An exotic atom with two p̄, one π⁻ and one μ⁻ around a charge 4

Two p̄, one π⁻ and one μ⁻, with masses rounded to 9, 4/3 and 1, move in the continuum around a fixed point charge, with Coulomb forces alone: H = Σ (pᵢ²/(2mᵢ) − 4/rᵢ) + Σ 1/rᵢⱼ. The p̄ are spin-½ fermions. Bound the lowest energy E.

Final and intermediate bounds are rounded outwards (lower ones down, upper ones up). Gaps come from the printed bounds.

1. No repulsion. The 1s orbitals have exponents 36, 16/3 and 4 and energies −72, −32/3 and −8, so E ≥ −2·72 − 32/3 − 8 = −488/3 ≥ −162.67.

2. Pair projections. By Cauchy–Schwarz, 1/rᵢⱼ is at least 1/⟨rᵢⱼ⟩ times the projector on both being in 1s. For 1s exponents a and b, ⟨r⟩ = 3/(2a) + 3/(2b) − (3a² + 7ab + 3b²)/(2(a + b)³). With lengths in units of 1/4:
p̄p̄: ⟨r⟩ = 35/(16·9) ≤ 0.2431, and 4/0.2431 ≥ 16.454
p̄π⁻: ⟨r⟩ = 3/18 + 3/(8/3) − (3·9² + 7·9·(4/3) + 3·(4/3)²)/(2·(31/3)³) ≤ 1.142, and 4/1.142 ≥ 3.502
p̄μ⁻: ⟨r⟩ = 3/18 + 3/2 − (3·9² + 7·9 + 3·1²)/(2·10³) ≤ 1.513, and 4/1.513 ≥ 2.643
π⁻μ⁻: ⟨r⟩ = 3/(8/3) + 3/2 − (3·(4/3)² + 7·(4/3) + 3·1²)/(2·(7/3)³) ≤ 1.930, and 4/1.930 ≥ 2.072
Leaving 1s costs at least 54 for p̄, 8 for π⁻ and 6 for μ⁻. The projectors commute, so it's enough to list the extra energy by how many of each species stay in 1s:
(2, 1, 1): 16.454 + 2·3.502 + 2·2.643 + 2.072 = 30.816
(2, 1, 0): 6 + 16.454 + 2·3.502 = 29.458
(2, 0, 1): 8 + 16.454 + 2·2.643 = 29.74
(2, 0, 0): 8 + 6 + 16.454 = 30.454
(1, 1, 1): 54 + 3.502 + 2.643 + 2.072 = 62.217
In all other cases the excitations alone cost more than the first row. The least is at (2, 1, 0), so E ≥ −488/3 + 29.458 ≥ −133.21.

3. A trial state. The orbital e^(−ar) has ⟨p²⟩ = a² and ⟨1/r⟩ = a, and repels e^(−br) by ab(a² + 3ab + b²)/(a + b)³. Use e^(−33r) for p̄, e^(−2.5r) for π⁻ and e^(−1.5r) for μ⁻, with opposite spins for the two p̄.
p̄: 33²/18 − 4·33 = −71.5
π⁻: 2.5²/(8/3) − 4·2.5 ≤ −7.65
μ⁻: 1.5²/2 − 4·1.5 ≤ −4.87
p̄p̄: ⟨1/r⟩ = 5·33/8 = 20.625
p̄π⁻: ⟨1/r⟩ = 33·2.5·(33² + 3·33·2.5 + 2.5²)/35.5³ ≤ 2.477
p̄μ⁻: ⟨1/r⟩ = 33·1.5·(33² + 3·33·1.5 + 1.5²)/34.5³ ≤ 1.495
π⁻μ⁻: ⟨1/r⟩ = 2.5·1.5·(2.5² + 3·2.5·1.5 + 1.5²)/4³ ≤ 1.158
E ≤ −2·71.5 − 7.65 − 4.87 + 20.625 + 2·2.477 + 2·1.495 + 1.158 ≤ −125.79.

Result: −133.21 ≤ E ≤ −125.79. The gap is 20.1% of the trial energy's rise above step 1, 36.88. The trial orbitals correspond to charges of about 3.67 for p̄, 1.88 for π⁻ and 1.50 for μ⁻. Step 2 is limited by the escape of one μ⁻ from 1s, which saves 1.358 against (2, 1, 1).

Second case. Two p̄, one π⁻ and one μ⁻, with masses rounded to 9, 4/3 and 1, move in the continuum around a fixed point charge, with Coulomb forces alone: H = Σ (pᵢ²/(2mᵢ) − 5/rᵢ) + Σ 1/rᵢⱼ.

1. No repulsion. The 1s orbitals have exponents 45, 20/3 and 5 and energies −225/2, −50/3 and −25/2, so E ≥ −2·(225/2) − 50/3 − 25/2 = −1525/6 ≥ −254.17.

2. Pair projections. With lengths in units of 1/5:
p̄p̄: ⟨r⟩ = 35/(16·9) ≤ 0.2431, and 5/0.2431 ≥ 20.567
p̄π⁻: ⟨r⟩ = 3/18 + 3/(8/3) − (3·9² + 7·9·(4/3) + 3·(4/3)²)/(2·(31/3)³) ≤ 1.142, and 5/1.142 ≥ 4.378
p̄μ⁻: ⟨r⟩ = 3/18 + 3/2 − (3·9² + 7·9 + 3·1²)/(2·10³) ≤ 1.513, and 5/1.513 ≥ 3.304
π⁻μ⁻: ⟨r⟩ = 3/(8/3) + 3/2 − (3·(4/3)² + 7·(4/3) + 3·1²)/(2·(7/3)³) ≤ 1.930, and 5/1.930 ≥ 2.590
Leaving 1s costs at least 84.37 for p̄, 12.5 for π⁻ and 9.37 for μ⁻.
(2, 1, 1): 20.567 + 2·4.378 + 2·3.304 + 2.590 = 38.521
(2, 1, 0): 9.37 + 20.567 + 2·4.378 = 38.693
(2, 0, 1): 12.5 + 20.567 + 2·3.304 = 39.675
(2, 0, 0): 12.5 + 9.37 + 20.567 = 42.437
(1, 1, 1): 84.37 + 4.378 + 3.304 + 2.590 = 94.642
In all other cases the excitations alone cost more than the first row. The least is at (2, 1, 1), so E ≥ −1525/6 + 38.521 ≥ −215.65.

3. A trial state. Use e^(−42r) for p̄, e^(−4r) for π⁻ and e^(−3r) for μ⁻, with opposite spins for the two p̄.
p̄: 42²/18 − 5·42 = −112
π⁻: 4²/(8/3) − 5·4 = −14
μ⁻: 3²/2 − 5·3 = −10.5
p̄p̄: ⟨1/r⟩ = 5·42/8 = 26.25
p̄π⁻: ⟨1/r⟩ = 42·4·(42² + 3·42·4 + 4²)/46³ ≤ 3.943
p̄μ⁻: ⟨1/r⟩ = 42·3·(42² + 3·42·3 + 3²)/45³ ≤ 2.975
π⁻μ⁻: ⟨1/r⟩ = 4·3·(4² + 3·4·3 + 3²)/7³ ≤ 2.135
E ≤ −2·112 − 14 − 10.5 + 26.25 + 2·3.943 + 2·2.975 + 2.135 ≤ −206.27.

Result: −215.65 ≤ E ≤ −206.27. The gap is 19.6% of the trial energy's rise above step 1, 47.9. The trial orbitals correspond to charges of about 4.67 for p̄, 3.00 for π⁻ and 3.00 for μ⁻.

Third case. Two p̄, one π⁻ and one μ⁻, with masses rounded to 9, 4/3 and 1, move in the continuum around a fixed point charge, with Coulomb forces alone: H = Σ (pᵢ²/(2mᵢ) − 10/rᵢ) + Σ 1/rᵢⱼ.

1. No repulsion. The 1s orbitals have exponents 90, 40/3 and 10 and energies −450, −200/3 and −50, so E ≥ −2·450 − 200/3 − 50 = −3050/3 ≥ −1016.7.

2. Pair projections. With lengths in units of 1/10:
p̄p̄: ⟨r⟩ = 35/(16·9) ≤ 0.2431, and 10/0.2431 ≥ 41.13
p̄π⁻: ⟨r⟩ = 3/18 + 3/(8/3) − (3·9² + 7·9·(4/3) + 3·(4/3)²)/(2·(31/3)³) ≤ 1.142, and 10/1.142 ≥ 8.75
p̄μ⁻: ⟨r⟩ = 3/18 + 3/2 − (3·9² + 7·9 + 3·1²)/(2·10³) ≤ 1.513, and 10/1.513 ≥ 6.60
π⁻μ⁻: ⟨r⟩ = 3/(8/3) + 3/2 − (3·(4/3)² + 7·(4/3) + 3·1²)/(2·(7/3)³) ≤ 1.930, and 10/1.930 ≥ 5.18
Leaving 1s costs at least 337.5 for p̄, 50 for π⁻ and 37.5 for μ⁻.
(2, 1, 1): 41.13 + 2·8.75 + 2·6.60 + 5.18 = 77.01
(2, 1, 0): 37.5 + 41.13 + 2·8.75 = 96.13
(2, 0, 1): 50 + 41.13 + 2·6.60 = 104.33
(1, 1, 1): 337.5 + 8.75 + 6.60 + 5.18 = 358.03
In all other cases the excitations alone cost more than the first row. The least is at (2, 1, 1), so E ≥ −3050/3 + 77.01 ≥ −939.7.

3. A trial state. Use e^(−87r) for p̄, e^(−10r) for π⁻ and e^(−8r) for μ⁻, with opposite spins for the two p̄.
p̄: 87²/18 − 10·87 = −449.5
π⁻: 10²/(8/3) − 10·10 = −62.5
μ⁻: 8²/2 − 10·8 = −48
p̄p̄: ⟨1/r⟩ = 5·87/8 ≤ 54.38
p̄π⁻: ⟨1/r⟩ = 87·10·(87² + 3·87·10 + 10²)/97³ ≤ 9.80
p̄μ⁻: ⟨1/r⟩ = 87·8·(87² + 3·87·8 + 8²)/95³ ≤ 7.90
π⁻μ⁻: ⟨1/r⟩ = 10·8·(10² + 3·10·8 + 8²)/18³ ≤ 5.55
E ≤ −2·449.5 − 62.5 − 48 + 54.38 + 2·9.80 + 2·7.90 + 5.55 ≤ −914.1.

Result: −939.7 ≤ E ≤ −914.1. The gap is 25.0% of the trial energy's rise above step 1, 102.6. The trial orbitals correspond to charges of about 9.67 for p̄, 7.50 for π⁻ and 8.00 for μ⁻.